Building the Kantorovich potential of six electrons on 8 sites of a kagome lattice

A finite lattice model has six electrons, at most two per site. Along two unit vectors at 60°, the sites are A (2,0), B (4,0), C (0,1), D (1,1), E (2,1), F (0,2), G (0,3), H (1,3):

     A   B
  C D E
   F
    G H

The Coulomb pair energy 60/r is rounded to w = 60, 35, 30, 23, 20, 17, 17 at squared distances r² = 1, 3, 4, 7, 9, 12, 13. A pair on one site has w = 180. The mean occupations are ρ = A 1.8, B 0.4, C 0.4, D 0.8, E 1.6, F 0.4, G 0.2, H 0.4. A plan is a mixture of configurations (lists of occupied sites) with these means, and V is the least mean repulsion of any plan. No quantum state with these occupations has less.

The pair energies are
    A   B   C   D   E   F   G   H
A 180  30  35  60  60  30  23  23
B     180  17  23  35  17  17  20
C         180  60  30  60  30  23
D             180  60  60  35  30
E                 180  35  30  35
F                     180  60  35
G                         180  60
H                             180

Given any potential u on the sites, call a configuration's repulsion minus its sum of u its net energy. If c is the lowest of the 784 net energies, averaging gives V ≥ c + Σ u_i ρ_i. Start from the Hartree potential Σ_j w_ij ρ_j, rounded: u = A 520, B 225, C 277, D 424, E 504, F 287, G 220, H 237. The lowest is AADEEF, with c = 1030 − 520 − 520 − 424 − 504 − 504 − 287 = −1729, so V ≥ −1729 + 2536 = 807.

If every lowest configuration has at most k electrons in a set S, but ρ(S) > k, raising u on S by δ gains δ(ρ(S) − k), until a fuller configuration ties. Each step scans many sets for an S with a large gain. It lists the configurations that are lowest, then one that ties with them soonest and its present net energy.
1. S = BCFGH has ρ = 1.8 but gets 1 from AADEEF. AADEFH has 2 there, at 781 − 520 − 520 − 424 − 504 − 287 − 237 = −1711, so δ = 18. Now u = (520, 243, 295, 424, 504, 305, 238, 255), c = −1747, V ≥ 821.4.
2. S = BCEFGH has ρ = 3.4 but gets 3 from AADEEF, AADEFH. AACEEH has 4 there, at 869 − 520 − 520 − 295 − 504 − 504 − 255 = −1729, so δ = 18. Now u = (520, 261, 313, 424, 522, 323, 256, 273), c = −1801, V ≥ 828.6.
3. S = G has ρ = 0.2 but gets none from AACEEH, AADEEF, AADEFH. AACEEG has 1 there, at 866 − 520 − 520 − 313 − 522 − 522 − 256 = −1787, so δ = 14. Now u = (520, 261, 313, 424, 522, 323, 270, 273), c = −1801, V ≥ 831.4.
4. S = BDEGH has ρ = 3.4 but gets 3 from AACEEG, AACEEH, AADEEF, AADEFH. AADEEG has 4 there, at 981 − 520 − 520 − 424 − 522 − 522 − 270 = −1797, so δ = 4. Now u = (520, 265, 313, 428, 526, 323, 274, 277), c = −1813, V ≥ 833.
5. S = BCDE has ρ = 3.2 but gets at most 3 from AACEEG, AACEEH, AADEEF, AADEEG, AADEFH. ACDEEH has 4 there, at 781 − 520 − 313 − 428 − 526 − 526 − 277 = −1809, so δ = 4. Now u = (520, 269, 317, 432, 530, 323, 274, 277), c = −1825, V ≥ 833.8.
6. S = B has ρ = 0.4 but gets none from AACEEG, AACEEH, AADEEF, AADEEG, ACDEEH. AABDEF has 1 there, at 770 − 520 − 520 − 269 − 432 − 530 − 323 = −1824, so δ = 1. Now u = (520, 270, 317, 432, 530, 323, 274, 277), c = −1825, V ≥ 834.2.

The lowest configurations can now be mixed into ρ, and such a plan attains the bound:
probability | configuration | repulsion | sum of u
0.4 | AABDEF | 770 | 2595
0.2 | AACEEH | 869 | 2694
0.2 | AADEEG | 981 | 2806
0.2 | ACDEEH | 781 | 2606
Hence V = 0.4·770 + 0.2·869 + 0.2·981 + 0.2·781 = 834.2, which is 433.68 below the mean field, ½Σ_ij w_ij ρ_i ρ_j = 1267.88. Relative to that 433.68, the gap was 6.3% initially, 3.0% after step 1, 0.65% after step 3 and 0.092% after step 5.